Intermediate Hamiltonians for the Morse potential in two dimensions

In the continuum in two dimensions, H = −∇² + V(r) (ħ = 1, mass ½), with V(r) = 20(5e^(−2r) − 2e^(−r)). Bound the lowest level E with m = 0 and with |m| = 1, by splitting off a solvable Coulomb Hamiltonian H₀ and projecting the rest on N functions. Errors, in brackets, are relative to the binding energy.

Bounds are rounded outwards (lower ones down, upper ones up), and the Sturmians' κ and Z in the safe direction. Errors come from the printed numbers.

Write H = H₀ + W with W > 0. By Cauchy–Schwarz, W ≥ Σ|i⟩(B⁻¹)ᵢⱼ⟨j| for any N functions, where Bᵢⱼ = ⟨i|1/W|j⟩. Bazley takes H₀'s lowest eigenstates, so the levels are bounded below by those of an N×N matrix, but capped at the first level of H₀ that is left out. Ritz's upper bound uses ⟨i|W|j⟩ in place of B⁻¹. Integrals and eigenvalues are enclosed in interval arithmetic, and errors are measured from the middle of a validated node count's interval. The tables give that matrix's lowest eigenvalue, the cap, and the resulting bounds.

For m = 0, −2.33057 < E < −2.33056, and the next level is between −0.2843 and −0.2842. The base potential −7.6/r leaves W = 7.6/r − 40e^(−r) + 100e^(−2r). H₀'s levels begin −57.76, −1444/225 and −2.3104, and its first two reduced radial functions are √r e^(−38r/5) and (1 − 76r/15)√r e^(−38r/15). In the first, ⟨1/W⟩ ≈ 0.00988513, whose inverse 101.162 replaces ⟨W⟩ ≈ 158.402. For N = 2, with normalized functions, B ≈ [[0.00988513, −0.00334801], [−0.00334801, 0.346355]] and B⁻¹ ≈ [[101.494, 0.981086], [0.981086, 2.89669]].
N | matrix's lowest | cap | lower | Ritz | lower, next level
1 | 43.40 | −1444/225 | −6.42 (175%) | 101 (4430%) | −6.42 (2160%)
2 | −3.541 | −2.3104 | −3.55 (52%) | 5.75 (347%) | −2.32 (716%)
3 | −2.842 | −1444/1225 | −2.85 (22%) | −2.18 (6.5%) | −1.179 (315%)
4 | −2.679 | −1444/2025 | −2.68 (15%) | −2.259 (3.1%) | −0.714 (151%)
6 | −2.588 | −1444/4225 | −2.59 (11%) | −2.287 (1.9%) | −0.607 (114%)
The cap sets the lower bound on E at N = 1.

The deeper base −17/r, tuned for N = 6, has the levels −289, −289/9 and −11.56. In its lowest state, ⟨1/W⟩ ≈ 0.00283420, whose inverse 352.833 replaces ⟨W⟩ = 12491447/19845 ≈ 629.451. For N = 2, with normalized functions, B ≈ [[0.002834199, −0.0007670638], [−0.0007670638, 0.01835525]] and B⁻¹ ≈ [[356.870, 14.9135], [14.9135, 55.1036]].
N | matrix's lowest | cap | lower | Ritz | lower, next level
1 | 63.83 | −289/9 | −32.2 (1280%) | 341 (14700%) | −32.2 (11200%)
2 | 18.49 | −11.56 | −11.56 (396%) | 28.3 (1310%) | −11.6 (3980%)
3 | −0.654 | −289/49 | −5.90 (153%) | 2.18 (194%) | −5.90 (1980%)
4 | −2.33186 | −289/81 | −3.57 (53%) | −2.3290 (0.067%) | −3.57 (1160%)
6 | −2.33186 | −289/169 | −2.3319 (0.057%) | −2.3291 (0.063%) | −1.72 (505%)
The cap sets the lower bound on E at N = 1, 2, 3 and 4.

Bound Coulomb states are not complete, but the Sturmians Sₙ, which are √r e^(−κr) times Laguerre polynomials orthonormal in the weight 1/r, are. With a base −Z/r, they make H₀ + κ² diagonal, with entries 2κ(n + 0.5) − Z for n = 0, 1, …. Projecting W on Sₙ/r then proves E ≥ −κ² if that diagonal plus B⁻¹ is positive, and no omitted entry is negative. Any Z ≥ 7.2 keeps W positive, and Z is taken about as large as the omitted entries allow. The Ritz column uses its own κ, at which −κ² is its result. For N = 1, κ = 2.54 and Z = 7.6 give the entries −5.06 and 0.02, and B⁻¹ ≈ 11.5873 lifts the first to 6.5. For N = 2, κ = 1.603 and Z = 8 give the entries −6.397, −3.191 and 0.015. Then B ≈ [[0.09125689, −0.04349627], [−0.04349627, 0.2835944]], and the sum [[5.42534, 1.81325], [1.81325, 0.613270]] has determinant 0.039.
N | κ | Z | lower | Sturmian Ritz | time
1 | 2.54 | 7.6 | −6.46 (177%) | none found | 0.1 s
2 | 1.603 | 8 | −2.57 (10%) | −1.32 (43%) | 0.5 s
3 | 1.551 | 10.8 | −2.406 (3.2%) | −2.19 (6.0%) | 0.6 s
4 | 1.5323 | 13.7 | −2.348 (0.75%) | −2.20 (5.6%) | 0.8 s
6 | 1.52755 | 19 | −2.3335 (0.13%) | −2.3225 (0.35%) | 1.2 s
From below, these Sturmians don't beat the best result with six bound states.

For |m| = 1, −2.02088 < E < −2.02087, and the next level is between −0.1591 and −0.1590. With the base −7.6/r, H₀'s levels begin −1444/225, −2.3104 and −1444/1225, and its first two reduced radial functions are r^(3/2) e^(−38r/15) and (1 − 76r/75)r^(3/2) e^(−38r/25). In the first, ⟨1/W⟩ ≈ 0.240545, whose inverse 4.15723 replaces ⟨W⟩ ≈ 19.8013. For N = 2, with normalized functions, B ≈ [[0.2405449, −0.4423326], [−0.4423326, 2.053151]] and B⁻¹ ≈ [[6.88476, 1.48326], [1.48326, 0.806611]].
N | matrix's lowest | cap | lower | Ritz | lower, next level
1 | −2.261 | −2.3104 | −2.32 (15%) | 13.4 (763%) | −2.32 (1360%)
2 | −2.299 | −1444/1225 | −2.30 (14%) | −1.929 (4.5%) | −1.18 (642%)
3 | −2.221 | −1444/2025 | −2.23 (10%) | −1.955 (3.3%) | −0.714 (349%)
4 | −2.196 | −1444/3025 | −2.20 (8.9%) | −1.960 (3.0%) | −0.478 (201%)
6 | −2.179 | −1444/5625 | −2.18 (7.9%) | −1.961 (3.0%) | −0.264 (66%)
The cap sets the lower bound on E at N = 1.

The deeper base −16/r, tuned for N = 6, has the levels −256/9, −10.24 and −256/49. In its lowest state, ⟨1/W⟩ ≈ 0.0174709, whose inverse 57.2380 replaces ⟨W⟩ ≈ 79.2266. For N = 2, with normalized functions, B ≈ [[0.0174709, −0.00993203], [−0.00993203, 0.0945753]] and B⁻¹ ≈ [[60.8722, 6.39262], [6.39262, 11.2449]].
N | matrix's lowest | cap | lower | Ritz | lower, next level
1 | 28.79 | −10.24 | −10.24 (407%) | 50.8 (2610%) | −10.3 (6380%)
2 | −0.246 | −256/49 | −5.23 (159%) | 3.25 (261%) | −5.23 (3190%)
3 | −2.02299 | −256/81 | −3.17 (57%) | −2.0175 (0.17%) | −3.17 (1890%)
4 | −2.02304 | −256/121 | −2.116 (4.7%) | −2.0175 (0.17%) | −2.12 (1230%)
6 | −2.02304 | −256/225 | −2.0231 (0.11%) | −2.0175 (0.17%) | −1.138 (615%)
The cap sets the lower bound on E at N = 1, 2, 3 and 4.

With Sturmians, the entries are 2κ(n + 1.5) − Z. For N = 1, κ = 1.53 and Z = 7.64 give the entries −3.05 and 0.01, and B⁻¹ ≈ 3.05956 lifts the first to 0.0096. For N = 2, κ = 1.456 and Z = 10.1 give the entries −5.732, −2.82 and 0.092. Then B ≈ [[0.137749, −0.0771750], [−0.0771750, 0.192056]], and the sum [[3.63679, 3.76472], [3.76472, 3.89961]] has determinant 0.0089.
N | κ | Z | lower | Sturmian Ritz | time
1 | 1.53 | 7.64 | −2.35 (16%) | −0.86 (57%) | 0.2 s
2 | 1.456 | 10.1 | −2.120 (4.9%) | −1.85 (8.5%) | 0.4 s
3 | 1.43 | 12.8 | −2.045 (1.2%) | −1.86 (8.0%) | 0.5 s
4 | 1.4239 | 15.6 | −2.0275 (0.33%) | −1.968 (2.6%) | 0.8 s
6 | 1.42212 | 21 | −2.0225 (0.080%) | −2.010 (0.54%) | 1.2 s
From below, six Sturmians beat the best result with six bound states.